Density-matrix bounds for triplet HAlC as C–Al–H bends, (4e, 5o)

The model geometry, chosen for the triplet, is linear, with these bond lengths in Å: Al–C 1.92; Al–H 1.60. From there the angle C–Al–H is set to θ = 90°, 105°, 120°, 135°, 150°, 165° and 180°. At each point H is the Coulomb Hamiltonian of 4 electrons in the 5 natural orbitals of a ³A″ CASSCF/cc-pVDZ solution, with 8 inner orbitals (7 a′, 1 a″) kept full. This finite model is defined by its integrals in double precision, and its lower bounds say nothing about the continuum.

Orbitals at 165° (Cs labels; main atomic weights):
1 (a′): mixed; C 2p 50%, Al 3s 20%
2 (a′): in-plane π(Al–C); C 2p 80%, Al 3p 13%
3 (a″): π(Al–C); C 2p 79%, Al 3p 19%
4 (a′): σ*(Al–C); C 2p 42%, Al 3p 27%
5 (a″): π*(Al–C); Al 3p 69%, C 2p 20%, non-valence 11%

E(θ) is H's lowest triplet eigenvalue, in millihartree (mEh) from −280.161 hartree. The correlation energy will mean its depth below Φ, the high-spin determinant of these orbitals with most weight in that state. How do the lower bounds hold up along this path, and what do they prove about its shape?

Energy bounds are rounded outwards (lower ones down, upper ones up). The gaps and percentages that follow come from the printed numbers, and are rounded up where marked ≤.

⟨H⟩ is linear in the one- and two-electron density matrices (the moments), so its minimum under conditions that every state obeys is a lower bound, here certified in interval arithmetic. The minimizing moments are called the optimum. With annihilators a, occupations n = a†a and their total N, ⟨B†B⟩ ≥ 0 for any linear combination B of monomials aa (D), a†a† (Q) or a†a (G). For aaa (T1) or a†aa (T2), the three-electron terms cancel in ⟨B†B + BB†⟩ ≥ 0. With S_z = S = 1, the sum rules are ⟨X(N↑ − 3)⟩ = ⟨X(N↓ − 1)⟩ = ⟨XS₊⟩ = 0 for X = 1 or a†a.

Full CI gives the trial state Ψ (³A″), which is numerically exact, so the gaps below are the lower bounds' own slack.
θ | natural occupations | weight of Φ | correlation energy | E ≤
90° | 1.66 1.00 0.99 0.34 0.01 | 0.78 | 72.3 | −46.061
105° | 1.65 1.00 0.99 0.35 0.01 | 0.78 | 74.5 | −57.614
120° | 1.67 1.00 0.99 0.32 0.02 | 0.79 | 72.0 | −62.394
135° | 1.72 1.00 0.99 0.27 0.02 | 0.83 | 66.6 | −61.578
150° | 1.79 1.00 0.98 0.21 0.02 | 0.87 | 58.9 | −56.571
165° | 1.86 1.00 0.98 0.13 0.03 | 0.91 | 49.0 | −48.969
180° | 1.93 1.00 0.98 0.06 0.03 | 0.95 | 36.0 | −42.051

Lower bounds, with each gap as a share of the correlation energy:
θ | DQ | DQG | DQG+T1 | DQG+T1+T2
90° | −107.0 (84%) | −46.956 (1.2%) | −46.062 (≤ 0.0014%) | −46.062 (≤ 0.0014%)
105° | −114.9 (77%) | −58.400 (1.1%) | −57.615 (≤ 0.0014%) | −57.615 (≤ 0.0014%)
120° | −117.4 (76%) | −63.213 (1.1%) | −62.395 (≤ 0.0014%) | −62.395 (≤ 0.0014%)
135° | −115.1 (80%) | −62.532 (1.4%) | −61.579 (≤ 0.0016%) | −61.579 (≤ 0.0016%)
150° | −109.2 (89%) | −57.689 (1.9%) | −56.572 (≤ 0.0017%) | −56.572 (≤ 0.0017%)
165° | −99.9 (104%) | −50.155 (2.4%) | −48.970 (≤ 0.0021%) | −48.970 (≤ 0.0021%)
180° | −88.2 (128%) | −42.964 (2.5%) | −42.052 (≤ 0.0028%) | −42.052 (≤ 0.0028%)
mean seconds | 0.03 | 0.06 | 0.1 | 0.4

Next is the DQG optimum, uncertified. An eigenvalue is the least value of a condition's mean square over B with coefficients of norm 1 (– if above −10⁻⁵).
θ | DQG gap | largest difference from Ψ's occupations | T1 eigenvalue | T2 eigenvalue | gap closed by T1
90° | 0.895 | 0.0074 | −0.0062 | −0.0060 | 99.9%
105° | 0.786 | 0.0067 | −0.0054 | −0.0053 | 99.9%
120° | 0.819 | 0.0065 | −0.0051 | −0.0055 | 99.9%
135° | 0.954 | 0.0061 | −0.0050 | −0.0060 | 99.9%
150° | 1.118 | 0.0055 | −0.0048 | −0.0060 | 99.9%
165° | 1.186 | 0.0052 | −0.0041 | −0.0049 | 99.9%
180° | 0.913 | 0.0045 | −0.0024 | −0.0025 | 99.9%

At 165°, where the DQG gap is largest in mEh, Ψ has the leading weights |21100⟩ 0.913, |01120⟩ 0.047, |11011⟩ 0.018 (digits are occupations of that point's natural orbitals, in order). The DQG optimum violates T2, for example on orbitals 1 [mixed], 3 [π(Al–C)], 4 [σ*(Al–C)] and 5 [π*(Al–C)]. Take B₁ = a†₄↓a₃↑a₁↑, B₂ = a†₁↓a₅↑a₁↑ and B₃ = a†₄↓a₅↑a₄↑ (braces are anticommutators).
rounded mean of | Ψ | DQG
{B₁†, B₁} = n₁↑n₃↑(1−n₄↓) + (1−n₁↑)(1−n₃↑)n₄↓ = n₄↓ + n₁↑n₃↑ − n₁↑n₄↓ − n₃↑n₄↓ | 0.9163 | 0.9149
{B₂†, B₂} = n₁↑(1−n₁↓)n₅↑ + (1−n₁↑)n₁↓(1−n₅↑) | 0.0147 | 0.0163
{B₃†, B₃} = n₄↑(1−n₄↓)n₅↑ + (1−n₄↑)n₄↓(1−n₅↑) | 0.0085 | 0.0091
{B₁†, B₂} = −[n₁↑ + (1−n₁↑)]a†₁↓a†₃↑a₅↑a₄↓ = −a†₁↓a†₃↑a₅↑a₄↓ | 0.1036 | 0.1148
{B₁†, B₃} = [(1−n₄↓) + n₄↓]a†₁↑a†₃↑a₅↑a₄↑ = a†₁↑a†₃↑a₅↑a₄↑ | −0.0656 | −0.0768
{B₂†, B₃} = [n₅↑ + (1−n₅↑)]a†₁↑a†₄↓a₄↑a₁↓ = a†₁↑a†₄↓a₄↑a₁↓ | −0.0053 | −0.0057
For B = B₁ − 5B₂ + 5B₃, the last column gives ⟨B†B + BB†⟩ = 0.9149 + 25×0.0163 + 25×0.0091 − 10×0.1148 − 10×0.0768 + 50×0.0057 = −0.0811, against 0.0693 in Ψ. Alone, this 3×3 block gives E ≥ −50.062, closing 7.8% of the gap.

That optimum also violates T1, for example on orbitals 1 [mixed], 3 [π(Al–C)], 4 [σ*(Al–C)] and 5 [π*(Al–C)]. Take B₁ = a₅↓a₅↑a₃↑ and B₂ = a₅↓a₄↑a₁↑.
rounded mean of | Ψ | DQG
{B₁†, B₁} = n₃↑n₅↑n₅↓ + (1−n₃↑)(1−n₅↑)(1−n₅↓) = 1 − n₃↑ − n₅↑ − n₅↓ + n₃↑n₅↑ + n₃↑n₅↓ + n₅↑n₅↓ | 0.0061 | 0.0050
{B₂†, B₂} = n₁↑n₄↑n₅↓ + (1−n₁↑)(1−n₄↑)(1−n₅↓) | 0.0015 | 0.0002
{B₁†, B₂} = [n₅↓ + (1−n₅↓)]a†₃↑a†₅↑a₄↑a₁↑ = a†₃↑a†₅↑a₄↑a₁↑ | −0.0027 | −0.0025
In the last column the cross term's size exceeds the Cauchy–Schwarz limit √(0.0050×0.0002) = 0.0010. For B = B₁ + 2B₂, ⟨B†B + BB†⟩ = 0.0050 + 4×0.0002 − 4×0.0025 = −0.0042, against 0.0013 in Ψ. Alone, this 2×2 block gives E ≥ −50.101, closing 4.6% of the gap.

At 180°, Ψ has the leading weights |21100⟩ 0.954, |11011⟩ 0.021, |01120⟩ 0.020. The DQG optimum violates T2, for example on orbitals 1 [σ(Al–C)], 3 [π(Al–C)], 4 [σ*(Al–C, Al–H)] and 5 [π*(Al–C)]. Take B₁ = a†₁↓a₅↑a₄↑, B₂ = a†₄↓a₄↑a₃↑ and B₃ = a†₁↓a₃↑a₁↑.
rounded mean of | Ψ | DQG
{B₁†, B₁} = (1−n₁↓)n₄↑n₅↑ + n₁↓(1−n₄↑)(1−n₅↑) = n₁↓ − n₁↓n₄↑ − n₁↓n₅↑ + n₄↑n₅↑ | 0.9544 | 0.9521
{B₂†, B₂} = n₃↑n₄↑(1−n₄↓) + (1−n₃↑)(1−n₄↑)n₄↓ | 0.0139 | 0.0153
{B₃†, B₃} = n₁↑(1−n₁↓)n₃↑ + (1−n₁↑)n₁↓(1−n₃↑) | 0.0071 | 0.0073
{B₁†, B₂} = [n₄↑ + (1−n₄↑)]a†₄↓a†₅↑a₃↑a₁↓ = a†₄↓a†₅↑a₃↑a₁↓ | −0.1134 | −0.1215
{B₁†, B₃} = [(1−n₁↓) + n₁↓]a†₄↑a†₅↑a₃↑a₁↑ = a†₄↑a†₅↑a₃↑a₁↑ | −0.0787 | −0.0851
{B₂†, B₃} = −[n₃↑ + (1−n₃↑)]a†₁↓a†₄↑a₄↓a₁↑ = −a†₁↓a†₄↑a₄↓a₁↑ | 0.0092 | 0.0097
For B = B₁ + 4B₂ + 4B₃, the last column gives ⟨B†B + BB†⟩ = 0.9521 + 16×0.0153 + 16×0.0073 − 8×0.1215 − 8×0.0851 + 32×0.0097 = −0.0287, against 0.0480 in Ψ. Alone, this 3×3 block, the better of two tried, gives E ≥ −42.847, closing 13% of the gap.

One point's lower bound and another's upper bound enclose E(180°) − E(120°), which the trial energies put at 20.343.
conditions | at least | at most | width over that
DQG | −42.964 − (−62.394) = 19.43 | −42.051 − (−63.213) = 21.162 | 8.5%
DQG+T1 | −42.052 − (−62.394) = 20.342 | −42.051 − (−62.395) = 20.344 | 0.0098%
DQG+T1+T2 | −42.052 − (−62.394) = 20.342 | −42.051 − (−62.395) = 20.344 | 0.0098%
DQG+T1 proves that 120° is the lowest of these points in this orbital space, whereas DQG cannot rule out 135°. That order need not hold for the real molecule.